Temple and Schur bounds for Ni₄Mn as a cubane with a dangling site

Sites 1, 2, 3, 4 are Ni²⁺ (s = 1); site 5 is Mn²⁺ (s = 5/2). H = Σ J Sᵢ·Sⱼ over 7 bonds (model values, cm⁻¹):
J = 25 on 1–3
J = 20 on 1–2
J = 16 on 2–3
J = 12 on 4–5
J = 10 on 1–4, 2–4
J = 8 on 3–4
Bound E(S), the lowest energy of total spin S, and find the ground state's spin.

Bounds are rounded outwards (lower ones down, upper ones up), and the squared elements w and the terms of Schur's sum are rounded up. Errors and differences come from the printed numbers.

With S(…) summing spins, H is H₀ = 25 S₁·S₃ + 16 S(1,3)·S₂ + 10 S(1,2,3,5)·S₄ plus V = 4 S₁·S₂ − 2 S₃·S₄ + 2 S₄·S₅. If S(1,3), S(1,2,3) and S(1,2,3,5) have spins a, b and c, H₀ has Kambe's levels ε = 4.5 a(a+1) + 8 b(b+1) − 5 c(c+1) + 5 S(S+1) − 76. Piece by piece,
  4 S₁·S₂ ≥ −4×1×(1 + 1) = −8
  −2 S₃·S₄ ≥ −2×1×1 = −2
  2 S₄·S₅ ≥ −2×1×(5/2 + 1) = −7
So V ≥ −8 − 2 − 7 = −17.

By Weyl, a sector's nth level is at least its nth ε − 17; ρ is this bound for n = 2. Its first Kambe state has ⟨H⟩ = η ≥ E, where each bond of V adds J × projection factors × the dot product of the groups it joins. V's squared elements w to other states follow from 6j symbols, and only nonzero ones are listed. Temple gives E ≥ η − Σw/(ρ − η) if η < ρ. The Schur complement gives E ≥ L if L < ρ and Σ w/(ε − 17 − L) ≤ η − L.

S = 3/2, 16 multiplets: (a, b, c) = (1, 0, 5/2) at ε = −92, (0, 1, 5/2) at −85, (1, 1, 5/2) at −76, (0, 1, 3/2) at −60, …
  η = −92 + 4×(1/2)×(−2) + 0 + 2×(−7/2) = −103, and ρ = −102.
  To (0, 1, 5/2) at −85: w = 2²×14/45 < 1.245
  To (1, 1, 5/2) at −76: w = 2²×7/30 < 0.9334
  To (0, 1, 3/2) at −60: w = 2²×2/15 < 0.5334
  To (2, 1, 5/2) at −58: w = 2²×7/18 < 1.556
  To (1, 1, 3/2) at −51: w = 2²×1/10 = 0.4
  To (2, 1, 3/2) at −33: w = 2²×1/6 < 0.6667
  Temple: E ≥ −103 − 5.3345/1 ≥ −108.335.
  Schur: L = −103.855 works, as 1.245/1.855 + 0.9334/10.855 + 0.5334/26.855 + 1.556/28.855 + 0.4/35.855 + 0.6667/53.855 ≤ 0.6712 + 0.086 + 0.0199 + 0.054 + 0.0112 + 0.0124 = 0.8547 ≤ 0.855.

S = 5/2, 19 multiplets: (a, b, c) = (0, 1, 7/2) at ε = −95, (1, 1, 7/2) at −86, (2, 1, 7/2) at −68, (1, 0, 5/2) at −67, …
  η = −95 + 0 + 0 + 2×(5/7)×(−9/2) = −710/7, between −101.4286 and −101.4285, and ρ = −103.
  To (1, 1, 7/2) at −86: w = (14×4 − 9×2)²×1/147 < 9.824
  To (1, 0, 5/2) at −67: w = 2²×40/189 < 0.8466
  To (0, 1, 5/2) at −60: w = 2²×100/147 < 2.722
  To (1, 2, 7/2) at −54: w = 2²×15/49 < 1.225
  To (1, 1, 5/2) at −51: w = 2²×100/441 < 0.9071
  To (1, 2, 5/2) at −19: w = 2²×50/1323 < 0.1512
  Temple fails, as η ≥ ρ.
  Schur: L = −105.522 works, as 9.824/2.522 + 0.8466/21.522 + 2.722/28.522 + 1.225/34.522 + 0.9071/37.522 + 0.1512/69.522 ≤ 3.8954 + 0.0394 + 0.0955 + 0.0355 + 0.0242 + 0.0022 = 4.0922 ≤ 4.0934.

Diagonalization certifies −103.25794 ≤ E(3/2) ≤ −103.25793. Errors from that upper end, relative to η − E ≈ −103 + 103.25793 = 0.25793, with Schur and Ritz keeping the lowest Kambe states exactly:
  Weyl: ≥ −109 (2226%)
  Temple: ≥ −108.335 (1968%)
  1 state: ≥ −103.855 (231%), ≤ −103 (100%)
  2 states: ≥ −103.388 (50%), ≤ −103.104 (60%)
  3 states: ≥ −103.272 (5.5%), ≤ −103.206 (20%)
  5 states: ≥ −103.2614 (1.3%), ≤ −103.245 (5.0%)
  9 states: ≥ −103.25796 (0.012%), ≤ −103.25786 (0.027%)
Second-order perturbation theory, −103 − 1.245/7 − 0.9334/16 − 0.5334/32 − 1.556/34 − 0.4/41 − 0.6667/59 ≈ −103.320, is too low by 24% of η − E.

For other spins Weyl gives E(1/2) ≥ −92 from (0, 1, 3/2), E(7/2) ≥ −81 from (1, 2, 9/2), E(9/2) ≥ −36 from (1, 2, 9/2), and no less for the rest. That leaves S = 3/2 and 5/2 open. With every sector diagonalized, E(3/2) ≤ −103.25793 and any other spin has E ≥ −102.7866, so 3/2 is lowest, by at least 0.47133 cm⁻¹.